A wire network of seven cells at flux 3/8 per square

· 1 2 2 3
4 5 5 · ·
6 7 · · ·

Equal digits mark the unit squares of one cell, and thin wires follow the cells' outlines. With f = 3/8 flux quanta per square, bound the lowest eigenvalue λ of (−i d/ds − a)², where a is the vector potential along a wire and junctions are Kirchhoff. In a superconductor, λ sets the Little–Parks shift of Tc.

Bounds are rounded outwards (lower ones down, upper ones up). Percentages come from the printed bounds.

From the picture's lower left corner, the junctions are at A(2, 3), B(4, 3), C(1, 2), D(2, 2), E(3, 2), F(4, 2), G(0, 1), H(1, 1), I(2, 1), J(1, 0). A ring of length P whose flux is δ from an integer costs at least (2πδ/P)². Share out each wire's kinetic energy among rings:

cells enclosed | wires | P | flux | level | share | share×level ≥
3 | BF BF′ | 4 | 3/8 | 9π²/256 | 1/4 | 0.0867
4 | CG CH GH | 4 | 3/8 | 9π²/256 | 1/4 | 0.0867
6 | GH GJ HJ | 4 | 3/8 | 9π²/256 | 1/2 | 0.1734
7 | HI HJ IJ | 4 | 3/8 | 9π²/256 | 1/4 | 0.0867
2, 5 | AB AD BF CD CH EF EI HI | 10 | 3/2 | π²/100 | 1/2 | 0.0493
1, 2, 3 | AB AC BF′ CD DE EF | 10 | 3/2 | π²/100 | 1/2 | 0.0493
1, 4, 5 | AC AD CG DE EI GH HI | 10 | 3/2 | π²/100 | 1/4 | 0.0246
1, 5, 7 | AC AD CH DE EI HJ IJ | 10 | 3/2 | π²/100 | 1/4 | 0.0246

No wire's shares may exceed 1 in all, and each wire collects share×level from every ring through it. The phase θ is for later.

wire | cells beside it | ℓ | θ = 2πf∫x dy | share used | cost per probability
AB | 2 | 2 | 0 | 1 | 0.0493 + 0.0493 = 0.0986
AC | 1 | 2 | −3π/4 | 1 | 0.0493 + 0.0246 + 0.0246 = 0.0985
AD | 1, 2 | 1 | −3π/2 | 1 | 0.0493 + 0.0246 + 0.0246 = 0.0985
BF | 2, 3 | 1 | −3π | 3/4 | 0.0867 + 0.0493 = 0.1360
BF′ | 3 | 3 | −15π/4 | 3/4 | 0.0867 + 0.0493 = 0.1360
CD | 1, 5 | 1 | 0 | 1 | 0.0493 + 0.0493 = 0.0986
CG | 4 | 2 | 0 | 1/2 | 0.0867 + 0.0246 = 0.1113
CH | 4, 5 | 1 | −3π/4 | 1 | 0.0867 + 0.0493 + 0.0246 = 0.1606
DE | 2, 5 | 1 | 0 | 1 | 0.0493 + 0.0246 + 0.0246 = 0.0985
EF | 2 | 1 | 0 | 1 | 0.0493 + 0.0493 = 0.0986
EI | 5 | 2 | −9π/4 | 1 | 0.0493 + 0.0246 + 0.0246 = 0.0985
GH | 4, 6 | 1 | 0 | 1 | 0.0867 + 0.1734 + 0.0246 = 0.2847
GJ | 6 | 2 | 0 | 1/2 | 0.1734
HI | 5, 7 | 1 | 0 | 1 | 0.0867 + 0.0493 + 0.0246 = 0.1606
HJ | 6, 7 | 1 | −3π/4 | 1 | 0.1734 + 0.0867 + 0.0246 = 0.2847
IJ | 7 | 2 | −3π/2 | 1/2 | 0.0867 + 0.0246 = 0.1113

The cheapest wire bounds the whole, so λ ≥ 0.0985, set by AC, AD, DE and EI. From above, London's trial state has constant modulus. If its phase winds (0, 1, 0, 0, 1, 1, 0) times around the cells, its loop currents 2πj obey Kirchhoff's equations, with lengths as resistances and winding − flux as the source:

4j₁ − j₂ − j₅ = −3/8
−j₁ + 6j₂ − j₃ − j₅ = 1 − 3/4
−j₂ + 4j₃ = −3/8
4j₄ − j₅ − j₆ = −3/8
−j₁ − j₂ − j₄ + 6j₅ − j₇ = 1 − 3/4
−j₄ + 4j₆ − j₇ = 1 − 3/8
−j₅ − j₆ + 4j₇ = −3/8

Thus j ≈ (−0.0880597, 0.0134743, −0.0903814, −0.0598466, 0.0092869, 0.1263267, −0.0598466), and Σj×(right side) ≈ 0.19644. Times 4π², over the total length 24, this gives λ ≤ 0.3232. The windings (0, 1, 0, 0, 1, 0, 0) give the next-lowest value, 0.3844.

Solving on each wire gives an exact count. The levels below k² number Σ⌊kℓ/π⌋ plus the negative pivots of the Hermitian matrix with diagonal Σ cot kℓ and off-diagonals −Σexp(iθ)/sin kℓ.

Here every kℓ is below π, so only the pivots count.

k | pivots, A to J | count
0.4851 | 3.27, 2.25, 4.62, 3.44, 3.14, 0.886, 2.78, 5.07, 0.395, 0.0021 | 0
0.4852 | 3.27, 2.25, 4.62, 3.44, 3.14, 0.884, 2.77, 5.07, 0.390, −0.030 | 1

The count gives 0.235322 ≤ λ ≤ 0.235420. The rings reach 42% of that upper bound, and London's exceeds it by 37%.

The three methods at this and other fields:

flux f | rings' bound, best shares | λ | London's bound | windings
1/20 | 0.0128 | 0.0217 to 0.0218 | 0.0220 | (0, 0, 0, 0, 0, 0, 0)
1/10 | 0.0476 | 0.0853 to 0.0854 | 0.0877 | (0, 0, 0, 0, 0, 0, 0)
1/5 | 0.0810 | 0.190 to 0.191 | 0.212 | (0, 0, 0, 0, 1, 0, 0)
3/10 | 0.106 | 0.221 to 0.222 | 0.272 | (0, 1, 0, 0, 1, 0, 0)
3/8 | 0.0986 | 0.235322 to 0.235420 | 0.324 | (0, 1, 0, 0, 1, 1, 0)
2/5 | 0.0631 | 0.248 to 0.249 | 0.340 | (0, 1, 0, 0, 1, 1, 0)
1/2 | 0.126 | 0.293 to 0.294 | 0.444 | (0, 1, 1, 1, 1, 0, 1)